From DQG towards DQG+T1+T2, one inequality at a time: HAsF with As–F at 3.5 Å, (5e, 5o)

The model geometry is Cs, with these bond lengths in Å: As–F 1.75; As–H 1.54. Angle: H–As–F 95°. From there As–F is set to 3.5 Å, the pieces moving rigidly. H is the Coulomb Hamiltonian of 5 electrons in the 5 natural orbitals of a ²A″ CASSCF/cc-pVDZ solution, with 19 inner orbitals (14 a′, 5 a″) kept full. This finite model is defined by its integrals in double precision, and its lower bounds say nothing about the continuum.

Orbitals (Cs labels; main atomic weights):
1 (a′): σ(As–H); As 4p 50%, H 1s 49%
2 (a′): σ(As–F); F 2p 53%, As 4p 47%
3 (a″): As 4pπ
4 (a′): σ*(As–F); As 4p 53%, F 2p 47%
5 (a′): σ*(As–H); H 1s 47%, As 4p 44%

The determinant Φ with occupations |22100⟩ and unpaired spins up lies at −2333.8862 hartree. E is H's lowest doublet eigenvalue, in millihartree (mEh) from there, and −E will be called the correlation energy. Starting from the DQG lower bound, how much does each short violated inequality of type T1 or T2 buy?

Energy bounds are rounded outwards (lower ones down, upper ones up). The gaps and percentages that follow come from the printed numbers, and are rounded up where marked ≤.

⟨H⟩ is linear in the one- and two-electron density matrices (the moments), so its minimum under conditions that every state obeys is a lower bound, here certified in interval arithmetic. The minimizing moments are called the optimum. With annihilators a, occupations n = a†a and their total N, ⟨B†B⟩ ≥ 0 for any linear combination B of monomials aa (D), a†a† (Q) or a†a (G). For aaa (T1) or a†aa (T2), the three-electron terms cancel in ⟨B†B + BB†⟩ ≥ 0. With S_z = S = 1/2, the sum rules are ⟨X(N↑ − 3)⟩ = ⟨X(N↓ − 2)⟩ = ⟨XS₊⟩ = 0 for X = 1 or a†a.

Full CI (35 ²A″ functions) gives a state Ψ with the leading weights |22100⟩ 0.458, |20120⟩ 0.308, |21110⟩ 0.215, |02102⟩ 0.0068, |00122⟩ 0.0046, |01112⟩ 0.0032 and occupations 1.967, 1.153, 1.000, 0.847, 0.033. With such a weight, Φ may lie well above the Hartree–Fock determinant, which would make relative gaps look smaller. Ψ proves E ≤ −233.8719 and is numerically exact, so a lower bound's gap to that is its own slack. DQG gives E ≥ −234.701, a gap of 0.35% of the correlation energy, and DQG+T1+T2 gives E ≥ −233.8721 (≤ 0.000086%, in 0.6 s). Each step below finds a few monomials that expose a violation in the last optimum, imposes the condition on all their combinations (a small block of its matrix), and minimizes again. Progress is given as a share of the way from DQG to DQG+T1+T2. Moments are uncertified, and those of the DQG optimum include the occupations 1.965, 1.157, 1.000, 0.843, 0.035.

Step 1. The optimum violates T2 on orbitals 1 [σ(As–H)], 2 [σ(As–F)], 4 [σ*(As–F)] and 5 [σ*(As–H)]. Take B₁ = a†₂↓a₅↓a₁↑ and B₂ = a†₄↑a₅↑a₁↑ (braces are anticommutators).
rounded mean of | Ψ | DQG
{B₁†, B₁} = n₁↑(1−n₂↓)n₅↓ + (1−n₁↑)n₂↓(1−n₅↓) = n₂↓ − n₁↑n₂↓ + n₁↑n₅↓ − n₂↓n₅↓ | 0.001 | 0.002
{B₂†, B₂} = n₁↑(1−n₄↑)n₅↑ + (1−n₁↑)n₄↑(1−n₅↑) | 0.002 | 0.001
{B₁†, B₂} = −[n₁↑ + (1−n₁↑)]a†₄↑a†₅↓a₅↑a₂↓ = −a†₄↑a†₅↓a₅↑a₂↓ | 0.000 | −0.007
In the last column the cross term's size exceeds the Cauchy–Schwarz limit √(0.002×0.001) = 0.001. For B = B₁ + B₂, ⟨B†B + BB†⟩ = 0.002 + 0.001 − 2×0.007 = −0.011, against 0.003 in Ψ. Then E ≥ −234.586, up by 0.115, and 14% of the way.

Step 2. The optimum violates T2 on orbitals 1 [σ(As–H)], 2 [σ(As–F)], 4 [σ*(As–F)] and 5 [σ*(As–H)]. Take B₁ = a†₂↓a₅↓a₁↓ and B₂ = a†₄↑a₅↓a₁↑.
rounded mean of | Ψ | after step 1
{B₁†, B₁} = n₁↓(1−n₂↓)n₅↓ + (1−n₁↓)n₂↓(1−n₅↓) = n₂↓ − n₁↓n₂↓ + n₁↓n₅↓ − n₂↓n₅↓ | 0.002 | 0.001
{B₂†, B₂} = n₁↑(1−n₄↑)n₅↓ + (1−n₁↑)n₄↑(1−n₅↓) | 0.001 | −0.001
{B₁†, B₂} = −[n₅↓ + (1−n₅↓)]a†₁↓a†₄↑a₂↓a₁↑ = −a†₁↓a†₄↑a₂↓a₁↑ | 0.000 | −0.005
The last column's −0.001 for B₂ is already impossible, and the cross term makes it worse. For B = B₁ + B₂, ⟨B†B + BB†⟩ = 0.001 − 0.001 − 2×0.005 = −0.010, against 0.003 in Ψ. Then E ≥ −234.499, up by 0.087, and 24% of the way.

Step 3. The optimum violates T2 on orbitals 1 [σ(As–H)], 3 [As 4pπ] and 5 [σ*(As–H)]. Take B₁ = a†₅↓a₃↓a₁↓ and B₂ = a†₁↑a₃↑a₁↓.
rounded mean of | Ψ | after step 2
{B₁†, B₁} = n₁↓n₃↓(1−n₅↓) + (1−n₁↓)(1−n₃↓)n₅↓ = n₅↓ + n₁↓n₃↓ − n₁↓n₅↓ − n₃↓n₅↓ | 0.1566 | 0.1579
{B₂†, B₂} = (1−n₁↑)n₁↓n₃↑ + n₁↑(1−n₁↓)(1−n₃↑) | 0.0026 | −0.0006
{B₁†, B₂} = [n₁↓ + (1−n₁↓)]a†₁↑a†₃↓a₅↓a₃↑ = a†₁↑a†₃↓a₅↓a₃↑ | 0.0133 | 0.0179
The last column's −0.0006 for B₂ is already impossible, and the cross term makes it worse. For B = B₁ − 6B₂, ⟨B†B + BB†⟩ = 0.1579 − 36×0.0006 − 12×0.0179 = −0.0785, against 0.0906 in Ψ. Then E ≥ −234.487, up by 0.012, and 26% of the way.

Step 4. The optimum violates T2 on orbitals 1 [σ(As–H)], 2 [σ(As–F)], 4 [σ*(As–F)] and 5 [σ*(As–H)]. Take B₁ = a†₄↓a₅↓a₅↑ and B₂ = a†₂↓a₅↑a₁↓.
rounded mean of | Ψ | after step 3
{B₁†, B₁} = (1−n₄↓)n₅↑n₅↓ + n₄↓(1−n₅↑)(1−n₅↓) = n₄↓ − n₄↓n₅↑ − n₄↓n₅↓ + n₅↑n₅↓ | 0.3532 | 0.3567
{B₂†, B₂} = n₁↓(1−n₂↓)n₅↑ + (1−n₁↓)n₂↓(1−n₅↑) | 0.0007 | 0.0001
{B₁†, B₂} = −[n₅↑ + (1−n₅↑)]a†₂↓a†₅↓a₄↓a₁↓ = −a†₂↓a†₅↓a₄↓a₁↓ | −0.0116 | −0.0228
In the last column the cross term's size exceeds the Cauchy–Schwarz limit √(0.3567×0.0001) = 0.0060. For B = B₁ + 10B₂, ⟨B†B + BB†⟩ = 0.3567 + 100×0.0001 − 20×0.0228 = −0.0893, against 0.1912 in Ψ. Then E ≥ −234.468, up by 0.019, and 28% of the way.

Step 5. The optimum violates T2 on orbitals 1 [σ(As–H)], 2 [σ(As–F)] and 4 [σ*(As–F)]. Take B₁ = a†₁↑a₄↓a₄↑ and B₂ = a†₁↑a₄↓a₂↑.
rounded mean of | Ψ | after step 4
{B₁†, B₁} = (1−n₁↑)n₄↑n₄↓ + n₁↑(1−n₄↑)(1−n₄↓) = n₁↑ − n₁↑n₄↑ − n₁↑n₄↓ + n₄↑n₄↓ | 0.4640 | 0.4658
{B₂†, B₂} = (1−n₁↑)n₂↑n₄↓ + n₁↑(1−n₂↑)(1−n₄↓) | 0.0368 | 0.0344
{B₁†, B₂} = [(1−n₁↑)n₄↓ − n₁↑(1−n₄↓)]a†₄↑a₂↑ = −(n₁↑ − n₄↓)a†₄↑a₂↑ | −0.1268 | −0.1305
In the last column the cross term's size exceeds the Cauchy–Schwarz limit √(0.4658×0.0344) = 0.1266. For B = B₁ + 4B₂, ⟨B†B + BB†⟩ = 0.4658 + 16×0.0344 − 8×0.1305 = −0.0278, against 0.0384 in Ψ. Then E ≥ −234.467, up by 0.001, and 28% of the way.

Step 6. The optimum violates T2 on orbitals 1 [σ(As–H)], 2 [σ(As–F)], 4 [σ*(As–F)] and 5 [σ*(As–H)]. Take B₁ = a†₂↑a₁↓a₁↑ and B₂ = a†₄↑a₅↑a₁↓.
rounded mean of | Ψ | after step 5
{B₁†, B₁} = n₁↑n₁↓(1−n₂↑) + (1−n₁↑)(1−n₁↓)n₂↑ = n₂↑ + n₁↑n₁↓ − n₁↑n₂↑ − n₁↓n₂↑ | 0.3532 | 0.3547
{B₂†, B₂} = n₁↓(1−n₄↑)n₅↑ + (1−n₁↓)n₄↑(1−n₅↑) | 0.0008 | 0.0006
{B₁†, B₂} = −[n₁↓ + (1−n₁↓)]a†₁↑a†₄↑a₅↑a₂↑ = −a†₁↑a†₄↑a₅↑a₂↑ | −0.0119 | −0.0254
In the last column the cross term's size exceeds the Cauchy–Schwarz limit √(0.3547×0.0006) = 0.0146. For B = B₁ + 10B₂, ⟨B†B + BB†⟩ = 0.3547 + 100×0.0006 − 20×0.0254 = −0.0933, against 0.1952 in Ψ. Then E ≥ −234.444, up by 0.023, and 31% of the way.

Step 7. The optimum violates T1 on orbitals 1 [σ(As–H)], 2 [σ(As–F)], 4 [σ*(As–F)] and 5 [σ*(As–H)]. Take B₁ = a₄↑a₁↓a₁↑ and B₂ = a₅↑a₂↓a₁↑.
rounded mean of | Ψ | after step 6
{B₁†, B₁} = n₁↑n₁↓n₄↑ + (1−n₁↑)(1−n₁↓)(1−n₄↑) = 1 − n₁↑ − n₁↓ − n₄↑ + n₁↑n₁↓ + n₁↑n₄↑ + n₁↓n₄↑ | 0.4946 | 0.4878
{B₂†, B₂} = n₁↑n₂↓n₅↑ + (1−n₁↑)(1−n₂↓)(1−n₅↑) | 0.0020 | 0.0007
{B₁†, B₂} = [n₁↑ + (1−n₁↑)]a†₁↓a†₄↑a₅↑a₂↓ = a†₁↓a†₄↑a₅↑a₂↓ | 0.0264 | 0.0308
In the last column the cross term's size exceeds the Cauchy–Schwarz limit √(0.4878×0.0007) = 0.0185. For B = B₁ − 11B₂, ⟨B†B + BB†⟩ = 0.4878 + 121×0.0007 − 22×0.0308 = −0.1051, against 0.1558 in Ψ. Then E ≥ −234.424, up by 0.020, and 33% of the way.

Step 8. The optimum violates T1 on orbitals 1 [σ(As–H)], 2 [σ(As–F)], 4 [σ*(As–F)] and 5 [σ*(As–H)]. Take B₁ = a₂↑a₁↓a₁↑ and B₂ = a₅↑a₄↓a₁↑.
rounded mean of | Ψ | after step 7
{B₁†, B₁} = n₁↑n₁↓n₂↑ + (1−n₁↑)(1−n₁↓)(1−n₂↑) = 1 − n₁↑ − n₁↓ − n₂↑ + n₁↑n₁↓ + n₁↑n₂↑ + n₁↓n₂↑ | 0.6430 | 0.6399
{B₂†, B₂} = n₁↑n₄↓n₅↑ + (1−n₁↑)(1−n₄↓)(1−n₅↑) | 0.0018 | 0.0005
{B₁†, B₂} = [n₁↑ + (1−n₁↑)]a†₁↓a†₂↑a₅↑a₄↓ = a†₁↓a†₂↑a₅↑a₄↓ | 0.0274 | 0.0323
In the last column the cross term's size exceeds the Cauchy–Schwarz limit √(0.6399×0.0005) = 0.0179. For B = B₁ − 14B₂, ⟨B†B + BB†⟩ = 0.6399 + 196×0.0005 − 28×0.0323 = −0.1665, against 0.2286 in Ψ. Then E ≥ −234.413, up by 0.011, and 35% of the way.

Some later steps, taken in the same way:
step | type | the block's lowest eigenvalue | E ≥ | of the way | gap over −E
10 | T1 | −0.0020 | −234.386 | 38% | 0.22%
15 | T1 | −0.0012 | −234.259 | 53% | 0.17%
20 | T1 | −0.0010 | −234.235 | 56% | 0.16%
30 | T1 | −0.00072 | −234.125 | 69% | 0.11%
40 | T2 | −0.00040 | −234.078 | 75% | 0.088%

At step 10, withdrawing the block of step 1, 2, 3, 4, 5, 6, 7 or 8 would cost 0.161, 0.132, 0.007, 0.018, 0.003, 0.009, 0.045 or 0.036 mEh. After step 40, the whole matrices still have an eigenvalue of −0.0022 in T1 and −0.0032 in T2.